Seven quantum particles joined as a network of 9 bonds: bounds from springs

Seven distinguishable particles of mass 1 move in the three-dimensional continuum at zero total momentum. They are bonded along 12, 13, 15, 16, 25, 34, 36, 47, 67, and H = Σpᵢ²/2mᵢ + Σ_bonds v(r), with ħ = 1. Bound the ground-state energy E for v = −1/r and v = r³.

Bounds are rounded outwards (lower ones down, upper ones up), and the constants in their formulas in the safe direction. Percentages come from the printed numbers.

If the kinetic energy is at least Σap², with each p conjugate to its bond, then E is at least the sum of the lowest levels e(a) of ap² + v. The naive split divides each particle's 1/2m equally among its bonds. Any springs kr²/2 on the bonds give a split that wastes nothing: if their ground state has ⟨r²⟩ = (3/2)D on a bond, then a = kD²/2 and p = Σₗ⟨rₗ·r⟩pₗ/⟨r²⟩ (optimized Hall–Post). In the tables D, a and e are rounded down in turn, and sums count each bond of a row. For k = 1 the normal modes' z = ω² solve (z − 3)(z² − 7z + 11)(z³ − 8z² + 16z − 7) = 0, and are 0.609, 2.23, 2.38, 3, 4.62, 5.16, so Σω = ΣD ≈ 9.969.
bonds | naive a | D | a
12, 15 | 1/8 + 1/4 = 3/8 | 1.092941 | 0.597260
13, 16 | 1/8 + 1/6 = 7/24 | 1.043026 | 0.543951
25 | 1/4 + 1/4 = 1/2 | 1.154700 | 0.666666
34, 67 | 1/6 + 1/4 = 5/12 | 1.158090 | 0.670586
36 | 1/6 + 1/6 = 1/3 | 1.031618 | 0.532117
47 | 1/4 + 1/4 = 1/2 | 1.194936 | 0.713936

For v = −1/r, scaling gives e(a) = −0.25/a. The best springs obey k ∝ 1/D^(3/2), solved by iteration (0.06 s) and rounded.
bond | naive e | e at k = 1 | tuned k | D | a | e
12 (×2) | −0.6667 | −0.4186 | 0.82 | 1.2154 | 0.6056 | −0.4129
13 (×2) | −0.8572 | −0.4597 | 1 | 1.0637 | 0.5657 | −0.4420
25 | −0.5000 | −0.3751 | 0.71 | 1.3363 | 0.6339 | −0.3944
34 (×2) | −0.6000 | −0.3729 | 0.66 | 1.3998 | 0.6466 | −0.3867
36 | −0.7500 | −0.4699 | 0.99 | 1.0718 | 0.5686 | −0.4397
47 | −0.5000 | −0.3502 | 0.59 | 1.5161 | 0.6780 | −0.3688
Summing over bonds gives E ≥ −5.9978 (naive), −3.6976 (k = 1) and −3.6861 (tuned k). Parabolas α + 0.0606 kr²/2 that touch v lie above it, so envelope theory gives Σα + (3/2)Σω ≤ −4.9142 + 13.3095 × √0.0606, and E ≤ −1.6377. A Gaussian with variances sD has ⟨H⟩ ≤ 3.3274/s − 6.4523/√s, so E ≤ −3.1279 at s = 1.06. Write it as exp(−ρ²/4s). Any function of this hyperradius ρ sees at most −0.73943∇² − 26.215/ρ in 18 dimensions, the operator that reproduces those terms, so E ≤ −3.2159.
Thus −3.6861 ≤ E ≤ −3.2159. Relative to the best upper bound, the three splits fall short by 87%, 15% and 15%, and the envelope misses by 49%. Tuning the springs closes 2% of the gap left at k = 1.

For v = r³, scaling gives e(a) ≥ 3.45056 a^(3/5). The best springs obey k ∝ √D, solved by iteration (0.06 s) and rounded.
bond | naive e | e at k = 1 | tuned k | D | a | e
12 (×2) | 1.915 | 2.53272 | 0.96 | 1.112754 | 0.594346 | 2.52530
13 (×2) | 1.647 | 2.39455 | 0.95 | 1.068917 | 0.542727 | 2.39132
25 | 2.276 | 2.70541 | 0.99 | 1.166423 | 0.673468 | 2.72194
34 (×2) | 2.040 | 2.71495 | 0.99 | 1.166696 | 0.673783 | 2.72271
36 | 1.784 | 2.36316 | 0.94 | 1.056938 | 0.525045 | 2.34426
47 | 2.276 | 2.81893 | 1 | 1.197946 | 0.717537 | 2.82745
Summing over bonds gives E ≥ 17.540 (naive), 23.17194 (k = 1) and 23.17231 (tuned k). Parabolas α + 3.04 kr²/2 that touch v lie below it, so envelope theory gives Σα + (3/2)Σω ≥ −4.280 + 14.735 × √3.04, and E ≥ 21.411. A Gaussian with variances sD has ⟨H⟩ ≤ 3.6839/s + 68.528 s^(3/2), so E ≤ 23.250 at s = 0.264. Functions of its hyperradius see at most −0.81865∇² + 0.86200 ρ³ in 18 dimensions, so E ≤ 23.231.
Thus 23.17231 ≤ E ≤ 23.231. Relative to the best upper bound, the three splits fall short by 24%, 0.25% and 0.25%, and the envelope misses by 7.8%. Tuning the springs closes under 1% of the gap left at k = 1.